Certified correlations of the spin-½ Heisenberg chain of corner-sharing pentagons

Each cell n ∈ ℤ has spins aₙ, bₙ, cₙ and dₙ of length ½ (ħ = 1), and

H = Σₙ [−aₙ·bₙ − bₙ·dₙ − dₙ·aₙ₊₁ + 2 (aₙ·cₙ + cₙ·aₙ₊₁)].

Bound the mean of O = cₙ·bₙ₊₁, averaged over n, in every ground state, and then other correlations.

Bounds, including those on probabilities, are rounded outwards (lower ones down, upper ones up). Widths and probabilities come from the printed bounds.

The spectrum of O runs from −0.75 to 0.25. A matrix-product state of bond dimension χ = 48 has energy at most U = −2.3383 per cell. A ground state of H is a trial state for H + tΣₙO, so if that operator's energy is at least L(t), then t⟨O⟩ ≥ L(t) − U.

For t = 2, that operator is the sum of the translates of

K = −2.25 a₁·b₁ + 1.25 a₂·b₂ − b₁·d₁ − d₁·a₂ + 2 a₁·c₁ + 2 c₁·a₂ + 2 c₁·b₂.

The cluster also holds c₂, which this operator leaves free but the sectors count. The sectors of K begin at −3.094 for total spin ½, −3.1585 for 3/2, −3.1585 for 5/2 and 0.75 for 7/2. So ⟨O⟩ ≥ (−3.159 + 2.3383)/2 ≥ −0.411.

For t = −1, take

K = 0.1 a₁·b₁ − 1.1 a₂·b₂ − b₁·d₁ − d₁·a₂ + 0.4 a₁·c₁ + 1.6 a₂·c₂ + 2 c₁·a₂ − c₁·b₂.

The sectors of K begin at −2.394 for total spin ½, −2.4012 for 3/2, −2.081 for 5/2 and 0 for 7/2. So ⟨O⟩ ≤ (−2.402 + 2.3383)/(−1) ≤ 0.064.

Averaged over translations, any state's density matrix on the consecutive sites a₁, b₁, c₁, d₁, a₂, b₂, c₂, d₂, a₃, b₃, c₃ (written a₁…c₃) has equal marginals on its first and last seven spins. Minimizing the energy over all such matrices, at round values of t picked with hindsight from the optimization below, gives:

t | L(t) | ⟨O⟩
−1 | −2.247 | ≤ −0.091
−0.5 | −2.286 | ≤ −0.104
−0.2 | −2.3298 | ≤ −0.042
0.2 | −2.4115 | ≥ −0.366
0.5 | −2.489 | ≥ −0.302
1 | −2.646 | ≥ −0.308

With t optimized for each side, and shown rounded, the interval closes as follows. Each row rests on separate certificates, which are not printed. Widths are fractions of the operator's spectral range.

best cluster tried of each length, by L(0) | L(0) | best t (lower, upper) | ⟨O⟩ | width | time
b₁…c₂ | −2.597 | 2.15, −1.16 | −0.654 to 0.091 | 75% | 0.04 s
a₁…c₂ | −2.468 | 1.36, −1.06 | −0.399 to 0.062 | 46% | 0.06 s
c₁…b₃ | −2.448 | 1.16, −1.08 | −0.361 to 0.006 | 37% | 0.09 s
a₁…a₃ | −2.381 | 0.77, −0.523 | −0.345 to −0.065 | 28% | 0.2 s
a₁…b₃ | −2.373 | 0.637, −0.596 | −0.299 to −0.072 | 23% | 0.6 s
a₁…c₃ | −2.368 | 0.63, −0.604 | −0.299 to −0.108 | 19% | 3 s

Without any U, a₁…c₃ allows −0.75 to 0.25; with U = −1.74999 (χ = 1), −0.593 to 0.235; with U = −2.307 (χ = 2), −0.339 to −0.065; with U = −2.3351 (χ = 4), −0.304 to −0.103.

The same method bounds other means. The last two columns, from the density matrix that gives L(0) and from the trial state, are uncertified.

operator | spectral range | proved on a₁…c₃ | width | at L(0) | trial state
aₙ·bₙ | 1 | 0.128 to 0.226 | 9.8% | 0.187 | 0.197
bₙ·dₙ | 1 | 0.223 to 0.25 | 2.7% | 0.249 | 0.249
aₙ·cₙ | 1 | −0.541 to −0.323 | 22% | −0.436 | −0.424
bₙ·cₙ | 1 | −0.298 to −0.107 | 19% | −0.204 | −0.220
dₙ·bₙ₊₁ | 1 | 0.149 to 0.25 | 10% | 0.250 | 0.250
aₙ·dₙ | 1 | 0.117 to 0.227 | 11% | 0.187 | 0.189
cₙ·bₙ₊₁ | 1 | −0.299 to −0.108 | 19% | −0.204 | −0.214
bₙ·bₙ₊₁ | 1 | 0.124 to 0.25 | 13% | 0.249 | 0.248
cₙ·cₙ₊₁ | 1 | 0.174 to 0.237 | 6.3% | 0.211 | 0.195

These averages over n have consequences. The spins aₙ and cₙ are entangled for at least some n, as −0.323 < −0.25, the limit for separable states, and form a singlet with mean probability 57.3 to 79.1%.